Electrons at fillings 2/9, 4/11 and 4/7 of the lowest Landau level, near a weaker dielectric

Spin-polarized electrons on the infinite plane are confined to the lowest Landau level, with ν particles per flux quantum. Lengths are in magnetic lengths ℓ, and energies in e²/ℓ. A half-space with 0.25 times the host's permittivity begins at distance 0.6, which gives each unit charge an image 0.6. The pair potential is v(r) = 1/r + 0.6/√(r² + 1.44), with transform v̂(k) = 2π(1 + 0.6 exp(−1.2k))/k. We bound ε, the least interaction energy per particle less the uniform mean field, in this projected model.

Bounds are rounded outwards: lower ones and their terms down, and upper ones (the trial states' energies) up. Gaps and percentages come from the printed numbers.

The guiding centres Rⱼ have a structure factor s = ⟨|Σⱼ exp(ik·Rⱼ)|²⟩/N ≥ 0, averaged over angles and without the mean density's peak. Write x = k² and [f] = ∫s f exp(−x/2) dx. A particle has on average aₘ = 2ν − 2(−1)ᵐ + [Lₘ] ≥ 0 partners of relative angular momentum m, with Laguerre's Lₘ(x). The statistics make aₘ = 0 for even m. Pairs of holes can't be negative in number either, so aₘ ≥ 8 − 4/ν for odd m. With U = v̂/(4π), ε = ε₀ + [U]/2, where ε₀ = −½∫U exp(−x/2) dx = −0.80443, rounded down. Since s ≥ 0, any W ≤ U has [W] ≤ [U]. A certificate is a W whose moment the constraints bound from below. Interval arithmetic proves each inequality for all x > 0.

Those are the pair constraints. For three-fermion operators O, ⟨O†O + OO†⟩ ≥ 0 gives matrix conditions on the same unknowns. T2 is for a pair with odd m and a hole with angular momentum j about it, up to some m + j. Its diagonal is aₘ/4 + [ψ] ≥ 1, where ψ = 2(i!/(i + l)!) xˡ Lᵢ⁽ˡ⁾(x)² exp(−x/2), i = min(m, j) and l = |m − j|. T1 is for three particles, up to some total angular momentum, and starts with 3a₁ + a₃ ≥ 16 − 16/(3ν).

ν = 2/9.
W = 0.568L₀ + 0.133L₁ + 0.04L₂ + 0.012L₃ = 0.753 − 0.249x + 0.076x²/2 − 0.012x³/6 ≤ U

x | 0.5 | 1 | 1.9 | 4 | 7.7 | 10 | 15
U | 0.8887 | 0.5904 | 0.4044 | 0.2636 | 0.1841 | 0.1602 | 0.1298
W | 0.6378 | 0.5400 | 0.4034 | 0.2370 | 0.1757 | 0.0630 | −1.182

So [W] = 0.926 − 1.506ν + 0.133a₁ + 0.012a₃, and ε ≥ −0.80443 + 0.29566 = −0.50877.

ν = 4/11. Use T2 for m = 1 and j = 2, with ψ = x(2 − x)² exp(−x/2). The optimum with pair constraints alone violates it, with a₁/4 + [ψ] = 0.971.
W = 0.5116L₀ + 0.10185L₁ + 0.02L₂ + 0.0026L₃ + 0.0134ψ = 0.63605 − 0.14965x + 0.0278x²/2 − 0.0026x³/6 + 0.0134ψ ≤ U

x | 0.5 | 1 | 2.6 | 4 | 7 | 10.7 | 15
U | 0.8887 | 0.5904 | 0.3370 | 0.2636 | 0.1937 | 0.1547 | 0.1298
W | 0.5764 | 0.5080 | 0.3367 | 0.2611 | 0.1918 | 0.1469 | 0.0751

So [W] ≥ 0.4085 + 0.0907a₁ + 0.0134(a₁/4 + [ψ] − 1) + 0.0026(3a₁ + a₃ − 4/3), and ε ≥ −0.8045 + 0.2042 = −0.6003.

ν = 4/7.
W = 0.5081L₀ + 0.0964L₁ + 0.0252L₂ + 0.0074L₃ = 0.6371 − 0.169x + 0.0474x²/2 − 0.0074x³/6 ≤ U

x | 0.5 | 1 | 2 | 2.9 | 4 | 6.4 | 10 | 15
U | 0.8887 | 0.5904 | 0.3924 | 0.3164 | 0.2636 | 0.2033 | 0.1602 | 0.1298
W | 0.5584 | 0.4906 | 0.3840 | 0.3162 | 0.2614 | 0.2029 | 0.0838 | −0.7279

So [W] ≥ 0.25441 + 0.0742(a₁ − 1) + 0.0074(3a₁ + a₃ − 20/3), and ε ≥ −0.80443 + 0.12720 = −0.67723.

Upper bounds come from Hartree–Fock states. Uniform occupation gives νε₀, and each density wave adds its direct energy less its exchange.

State | ν = 2/9 | ν = 4/11 | ν = 4/7
uniform occupation | −0.1787 | −0.292 | −0.4596
stripes | −0.4198 (period 5) | −0.512 (period 4.3) | −0.6109 (period 4.2)
triangular Wigner crystal | −0.4729 | −0.546 | −0.6293 (of holes)
triangular crystal of 2-particle bubbles | −0.3782 | −0.509 | −0.6133 (of holes)

Optimized lower bounds follow, first from the pair constraints up to a given m, and last with one group of them left out.

Constraints | ν = 2/9 | ν = 4/11 | ν = 4/7 | Time
s ≥ 0 alone | −0.8045 | −0.805 | −0.8045 | –
m ≤ 1 | −0.5407 | −0.613 | −0.6827 | 0.08 s
m ≤ 3 | −0.5073 | −0.604 | −0.6807 | 0.07 s
m ≤ 5 | −0.5005 | −0.602 | −0.6789 | 0.08 s
m ≤ 7 | −0.5000 | −0.602 | −0.6788 | 0.1 s
m ≤ 11 | −0.4997 | −0.601 | −0.6783 | 0.1 s
m ≤ 15 | −0.4995 | −0.601 | −0.6783 | 0.2 s
m ≤ 19 | −0.4993 | −0.601 | −0.6783 | 0.2 s
pairs and T1 to 15 | −0.4993 | −0.600 | −0.6757 | 0.2 s
pairs and T2 to 4 | −0.4993 | −0.601 | −0.6780 | 0.2 s
pairs and T2 to 10 | −0.4984 | −0.592 | −0.6651 | 0.5 s
pairs and T1 to 15 and T2 to 16 | −0.4955 | −0.591 | −0.6637 | 1.8 s
m ≤ 19 without the statistics' zeros | −0.4996 | −0.603 | −0.6799 | –
m ≤ 19 without aₘ ≥ 0 | −0.5917 | −0.631 | −0.6783 | –
m ≤ 19 without hole pairs | – | – | −0.6872 | –

With gaps relative to the best trial state's gain over uniform occupation:
At ν = 2/9, −0.4955 ≤ ε ≤ −0.4729 (7.7%); T1 and T2 close 14% of the gap that pairs leave.
At ν = 4/11, −0.591 ≤ ε ≤ −0.546 (18%); T1 and T2 close 18% of the gap that pairs leave.
At ν = 4/7, −0.6637 ≤ ε ≤ −0.6293 (20%); T1 and T2 close 30% of the gap that pairs leave.

The first amplitudes at the relaxations' optima are uncertified, and 0 means under 0.0005.

m | 1 | 3 | 5 | 7
pseudopotential Vₘ | 0.665 | 0.433 | 0.344 | 0.294
ν = 2/9: aₘ with pair constraints | 0 | 0 | 0 | 3.39
with T1 and T2 | 0 | 0 | 1.17 | 0.85
in the best trial state | 0.03 | 0.31 | 1.03 | 1.64
ν = 4/11: aₘ with pair constraints | 0 | 1.10 | 4.73 | 0.67
with T1 and T2 | 0 | 2.16 | 2.15 | 1.04
in the best trial state | 0.41 | 1.70 | 2.13 | 1.38
ν = 4/7: aₘ with pair constraints | 1.00 | 3.17 | 3.74 | 1.00
with T1 and T2 | 1.18 | 3.28 | 2.39 | 1.68
in the best trial state | 1.56 | 2.66 | 2.56 | 1.95